A particle in a polyiamond of 19 triangles

·· ·· ·· ·· ▲A ·· ▲B ·· ·· ··
·· ▲C ▼D ▲E ▼F ▲G ▼H ▲I ▼J ▲K
▲L ▼M ▲N ▼O ▲P ▼Q ▲R ·· ·· ▼S

These equilateral triangles of side 1 are joined along their common edges. Bound the lowest eigenvalue λ₁ of the continuum −∇² with hard walls. Which corners limit the accuracy?

Bounds are rounded outwards (lower ones down, upper ones up), and the tabulated levels μ are rounded down. Gaps come from the printed bounds.

The area is 19√3/4, so Faber–Krahn gives λ₁ ≥ 2.208. Along the three lattice directions, chord lengths ℓ are at most (5, 3, 3) in F and G; (4, 3, 3) in Q; (5, 3, 2) in E and H. Each chord costs at least π²/ℓ², |∇ψ|² is 2/3 of the three squared derivatives' sum, and no triangle, listed or not, has a smaller Σ1/ℓ² than the first, so λ₁ ≥ (2π²/3)(1/25 + 1/9 + 1/9) ≥ 1.725.

Crouzeix–Raviart functions are linear on each triangle and match only at edge midpoints. Their lowest level μ obeys μu = 16u − 4s, where s sums u over the other edges of an edge's two triangles. By Collatz–Wielandt, the largest s/u for any positive u on the 20 inner edges bounds μ from below:

edge | u | s | s/u ≤
AF | 38 | 60 + 64 = 124 | 3.264
BH | 25 | 53 + 27 = 80 | 3.200
CD | 17 | 14 + 40 = 54 | 3.177
CM | 14 | 17 + 10 + 18 = 45 | 3.215
DE | 40 | 17 + 60 + 53 = 130 | 3.250
EF | 60 | 38 + 40 + 53 + 64 = 195 | 3.250
EO | 53 | 40 + 60 + 34 + 39 = 173 | 3.265
FG | 64 | 38 + 60 + 53 + 57 = 208 | 3.250
GH | 53 | 25 + 64 + 57 + 27 = 173 | 3.265
GQ | 57 | 64 + 53 + 39 + 30 = 186 | 3.264
HI | 27 | 25 + 53 + 10 = 88 | 3.260
IJ | 10 | 27 + 4 = 31 | 3.100
JK | 4 | 10 + 2 = 12 | 3.000
KS | 2 | 4 | 2.000
LM | 10 | 14 + 18 = 32 | 3.200
MN | 18 | 14 + 10 + 34 = 58 | 3.223
NO | 34 | 53 + 18 + 39 = 110 | 3.236
OP | 39 | 53 + 34 + 39 = 126 | 3.231
PQ | 39 | 57 + 39 + 30 = 126 | 3.231
QR | 30 | 57 + 39 = 96 | 3.200

So μ ≥ 16 − 4×173/53 = 156/53, from EO and GH. Liu's bound 1/λ₁ ≤ 1/μ + (0.1893h)² allows for what such functions miss on triangles of side h. With h = 1 it gives λ₁ ≥ 2.662. From above, take a continuous piecewise linear ψ with these values on the lattice with h = 1/2, where dots lie on the wall:

                     ·       ·
                   ·   ·   ·   ·
         ·   ·   ·   6   ·   2   ·   ·   ·
       ·   8  13  16  13   6   2   0   0   ·
     ·   8  16  20  19  12   ·   ·   ·   0   ·
   ·   4   9  13  14  11   5   ·       ·   ·
 ·   ·   ·   ·   ·   ·   ·   ·   ·       ·

With Σψ² = 2571 and Σψψ′ = 5822 over neighbouring pairs, λ₁ ≤ 32(7713 − 5822)/(7713 + 5822) ≤ 4.471. On finer meshes, the same two methods give:

h | edges | μ | lower | upper | gap/upper | time
1/2 | 97 | 3.636 | 3.521 | 4.466 | 21% | 10 ms
1/4 | 422 | 3.8479 | 3.815 | 4.129 | 7.6% | 20 ms
1/8 | 1756 | 3.9227 | 3.914 | 4.025 | 2.8% | 50 ms
1/16 | 7160 | 3.9506 | 3.948 | 3.990 | 1.1% | 0.4 s (also bounding λ₂ to λ₅)

The finest mesh also proves λ₂ ≥ ρ = 6.94. For a normalized trial state u of energy Λ < ρ and a field σ with div σ = −Λu, let η² = ∫|σ − ∇u|². Lehmann–Goerisch gives 1/λ₁ ≤ 1/Λ + ρη²/(Λ²(ρ − Λ)).

degree | triangles | η² | lower | upper Λ | gap/upper | time
2 | 76 | 0.068 | 3.86 | 4.02 | 4.0% | 20 ms
4 | 76 | 0.01713 | 3.939 | 3.97975 | 1.0% | 30 ms
2 | 176, graded | 0.012 | 3.952 | 3.980 | 0.70% | 30 ms
4 | 276, graded | 8.3×10⁻⁵ | 3.96892 | 3.96912 | 0.0050% | 60 ms

At a corner of angle θ, ψ grows as r to the power 180°/θ. With degree 4 and no grading, the small triangles that touch singular corners hold these shares of η²:

corner shared by | angle | exponent | share
ABFGH | 300° | 3/5 | 46.3%
GHIQR | 300° | 3/5 | 39.5%
ADEF | 240° | 3/4 | 13.2%
BHIJ | 240° | 3/4 | 0.6%
the other four together | – | – | 0.1%

The rest of the mesh holds 0.3%.